Two strictly correlated electrons in a triple dot

In continuous three-dimensional space, the density ρ is a sum of normalized Gaussians ∝ exp(−a|r − R|²) with centres R on the z axis: weight 0.7 with a = 1 at z = 0, weight 0.6 with a = 0.5 at z = 1.5 and weight 0.7 with a = 4 at z = 4.5. At distance d the two electrons repel with 1/d. V is the least mean repulsion of any plan, a joint distribution of their positions with density ρ.

Bounds on V are rounded outwards (lower ones down, upper ones up). Percentages come from the printed numbers.

Let s be the distance from the z axis. Each electron has ⟨z⟩ = 2.025, a variance of 4.18 in z, and ⟨s²⟩ = 1.04. The mean d² is at most 4(4.18 + 1.04), which would need a fixed centre of mass. As 1/d is falling and convex in d², V ≥ 0.2188, which misses by 7.0% of V (in percentages, the best upper bound below stands for V). Independent electrons would repel by 0.577 (uncertified).

Putting them on opposite sides of the axis keeps ρ and maximizes d² = (z − z′)² + (s + s′)², which leaves a transport problem in the half-plane of (z, s). On a mesh, a plan that pairs cells gives an upper bound. A bilinear Kantorovich potential with u(r) + u(r′) ≤ 1/d everywhere gives V ≥ ∫ρu. Both allow for the curvature of 1/d, at most 2/d³, inside the cells, and for the density beyond the mesh.
cells | V ≥ | V ≤ | gap/V | time
18×6 | 0.2173 | 0.2382 | 8.9% | 0.1 s
30×10 | 0.2311 | 0.2364 | 2.3% | 0.3 s
48×16 | 0.23408 | 0.23566 | 0.67% | 2 s
72×24 | 0.23483 | 0.23545 | 0.26% | 20 s
108×36 | 0.235085 | 0.235348 | 0.11% | 190 s

Moving the dots, with their shapes fixed (72×24 cells):
centres | V ≥ | V ≤
0, 0.375, 1.125 | 0.4262 | 0.4281
0, 0.75, 2.25 | 0.3437 | 0.3449
0, 2.25, 6.75 | 0.1791 | 0.1796

The rest is uncertified, from the finest mesh. For an electron at a given z, the table has the density per unit length, the mean number to its left, its partner's mean position and distance, u on and off the axis, and half the Hartree potential on the axis, which an independent partner would give. Only the potentials' slopes are comparable.
z | per length | number to the left | partner's z | distance | u, s = 0 | u, s = 0.8 | ½v_H
−1 | 0.16 | 0.06 | 3.1 | 4.4 | 0.092 | 0.088 | 0.48
−0.5 | 0.34 | 0.18 | 3.8 | 4.6 | 0.113 | 0.109 | 0.58
0 | 0.47 | 0.39 | 4.1 | 4.5 | 0.136 | 0.131 | 0.65
0.5 | 0.45 | 0.63 | 4.2 | 4.3 | 0.161 | 0.155 | 0.66
1 | 0.36 | 0.83 | 3.9 | 4.0 | 0.189 | 0.181 | 0.62
1.5 | 0.28 | 0.99 | 2.8 | 3.8 | 0.221 | 0.209 | 0.58
2 | 0.22 | 1.11 | −0.05 | 3.7 | 0.216 | 0.196 | 0.54
2.5 | 0.15 | 1.20 | −0.1 | 3.9 | 0.183 | 0.169 | 0.52
3 | 0.08 | 1.26 | −0.1 | 4.1 | 0.154 | 0.143 | 0.52
3.5 | 0.05 | 1.29 | −0.2 | 4.4 | 0.129 | 0.120 | 0.59
4 | 0.30 | 1.35 | −0.5 | 4.8 | 0.108 | 0.099 | 0.80
4.5 | 0.79 | 1.65 | 0.2 | 4.5 | 0.086 | 0.076 | 0.97
5 | 0.29 | 1.94 | 1.1 | 4.1 | 0.060 | 0.050 | 0.75

The plan has a correlation coefficient of −0.75 along the axis and −0.85 across it. Its mean d² is 18.49, against the limit of 20.9, and d has mean 4.284 and spread 0.37. With 1.26 electrons below z = 3, both lie on one side of it with probability 0.26; the least possible is 0.26, and independence gives 0.53.